The best order of 7 unequal inverse-square repellers on a ring

7 classical particles move on a circle of radius 1: 2 of kind A (charge q = 1), 3 of kind B (charge q = 3) and 2 of kind C (charge q = 6). A pair at chord distance r adds qq′/r². Find the order in the ground state, and enclose its energy E₀.

Bounds, including the cost of other orders, are rounded outwards (lower ones down, upper ones up), and the closest rival's energy down and its slack up. Percentages come from the printed bounds.

Clusters first. Each pair is best off diametrically opposite, which gives AA 1 × 0.25, AB 6 × 0.75, AC 4 × 1.5, BB 3 × 2.25, BC 6 × 4.5, CC 1 × 9. So E₀ ≥ 53.5. The sum of a triple's three such pair energies has the minimum (certified as below) AAB 2.250 (×3), AAC 4.000 (×2), ABB 4.779 (×6), ABC 8.311 (×12), ACC 14.374 (×2), BBB 9.000 (×1), BBC 14.763 (×6), BCC 23.562 (×3). Each pair lies in 5 triples, and dividing the total by 5 gives E₀ ≥ 68.03. The 35 clusters of 4, divided by 10, give 82.24. The 21 clusters of 5, divided by 10, give 96.55.

In a fixed cyclic order a pair's angle θ stays between 0 and 2π, and with r = 2 sin(θ/2) its energy has a second derivative of at least (1/8)qq′. Under shifts δ with Σqδ = 0, the pairs' Taylor terms ½ × (1/8)qq′(δ − δ′)² add up to (23/16)Σqδ², as Σq = 23. So trial angles with net torques G (per radian) bound their whole order by E ≥ E_trial − Σ (4/23)G²/q. Take ABBBCAC at 0, 39.9, 91.8, 144.3, 208.7, 259.7, 310.6 degrees. For each later particle, a row gives the distance, the pair energy and the torque on that particle, each calculated from the angles.
A₁ | 0.682, 6.44233, 17.748 | 1.436, 1.45432, 1.409 | 1.904, 0.82778, 0.267 | 1.938, 1.59817, −0.409 | 1.535, 0.42416, −0.354 | 0.836, 8.59043, −18.677
B₂ | 0.875, 11.75045, 24.145 | 1.58, 3.60378, 2.795 | 1.99, 4.54326, 0.445 | 1.881, 0.84828, −0.307 | 1.406, 9.11131, −9.223
B₃ | 0.885, 11.50193, 23.324 | 1.704, 6.19649, 3.805 | 1.989, 0.75842, 0.08 | 1.886, 5.05806, −1.781
B₄ | 1.066, 15.84746, 25.165 | 1.691, 1.04973, 0.664 | 1.986, 4.56494, 0.548
C₅ | 0.861, 8.09324, 16.968 | 1.553, 14.92285, 12.106
A₆ | 0.859, 8.12294, 17.068
particle | G | slack
A₁ | 0.016 | 4.5×10⁻⁵
B₂ | −0.107 | 0.00066
B₃ | 0.126 | 0.00092
B₄ | 0.009 | 4.7×10⁻⁶
C₅ | −0.068 | 0.00013
A₆ | −0.017 | 5.0×10⁻⁵
C₇ | 0.041 | 4.9×10⁻⁵
The rows' pair energies sum to 19.33719 + 29.85708 + 23.5149 + 21.46213 + 23.01609 + 8.12294. The minimum for ABBBCAC is therefore in [125.3084, 125.3104].

trial for ABBBCAC | lower | upper | gap/E₀
equal spacing | 49 | 130 | 65%
equilibrium rounded to 5° | 121.5 | 125.5 | 3.2%
equilibrium rounded to 1° | 125.06 | 125.32 | 0.21%
equilibrium rounded to 0.1° | 125.3084 | 125.3104 | 0.0016%
Measured from the final upper bound, the cluster bounds leave 57%, 46%, 34% and 23%.

The closest rival, ABBCABC, taken at 0, 39.9, 92.3, 156.5, 206.2, 246.5, 310.6, has the torques −0.018, 0.144, −0.046, 0.05, −0.024, −0.022, −0.085, so it can't go below its energy less its slack, 125.469 − 0.002 = 125.467. Certifying all 18 orders (up to rotation and reflection) at their equilibria, in interval arithmetic, took 0.03 s. The table has the lowest 14 and the highest two.
rank | order | spacings, each to the nearest degree | E, at least
1 | ABBBCAC | 40, 52, 52, 64, 51, 51, 49 | 125.3102
2 | ABBCABC | 40, 52, 64, 50, 40, 64, 49 | 125.469
3 | ABBCBAC | 40, 52, 64, 64, 40, 50, 49 | 125.485
4 | ABACBBC | 40, 40, 49, 64, 53, 64, 49 | 125.511
5 | ABBACBC | 40, 52, 40, 49, 65, 65, 49 | 125.622
6 | AACBBBC | 29, 49, 64, 53, 53, 64, 49 | 125.760
7 | ABBCACB | 39, 52, 64, 51, 51, 64, 39 | 125.782
8 | ABCABCB | 39, 64, 50, 40, 64, 64, 39 | 125.885
9 | ABABCBC | 40, 39, 39, 64, 65, 65, 49 | 126.123
10 | ABBBACC | 40, 52, 52, 40, 49, 78, 49 | 126.142
11 | AABCBBC | 28, 39, 64, 64, 53, 64, 48 | 126.32
12 | AABBCBC | 28, 38, 52, 64, 65, 65, 48 | 126.51
13 | ABBABCC | 40, 51, 39, 39, 64, 78, 49 | 126.66
14 | ABABBCC | 39, 39, 39, 52, 64, 78, 49 | 126.74
17 | ABABCCB | 38, 38, 39, 64, 78, 64, 39 | 127.22
18 | AABBCCB | 27, 38, 52, 64, 78, 63, 38 | 127.80
The first equilibrium's energy is at most 125.3103. So 125.3102 ≤ E₀ ≤ 125.3103, and the ground state is ABBBCAC. Any inequivalent order costs at least 0.15 more, about 0.12% of E₀.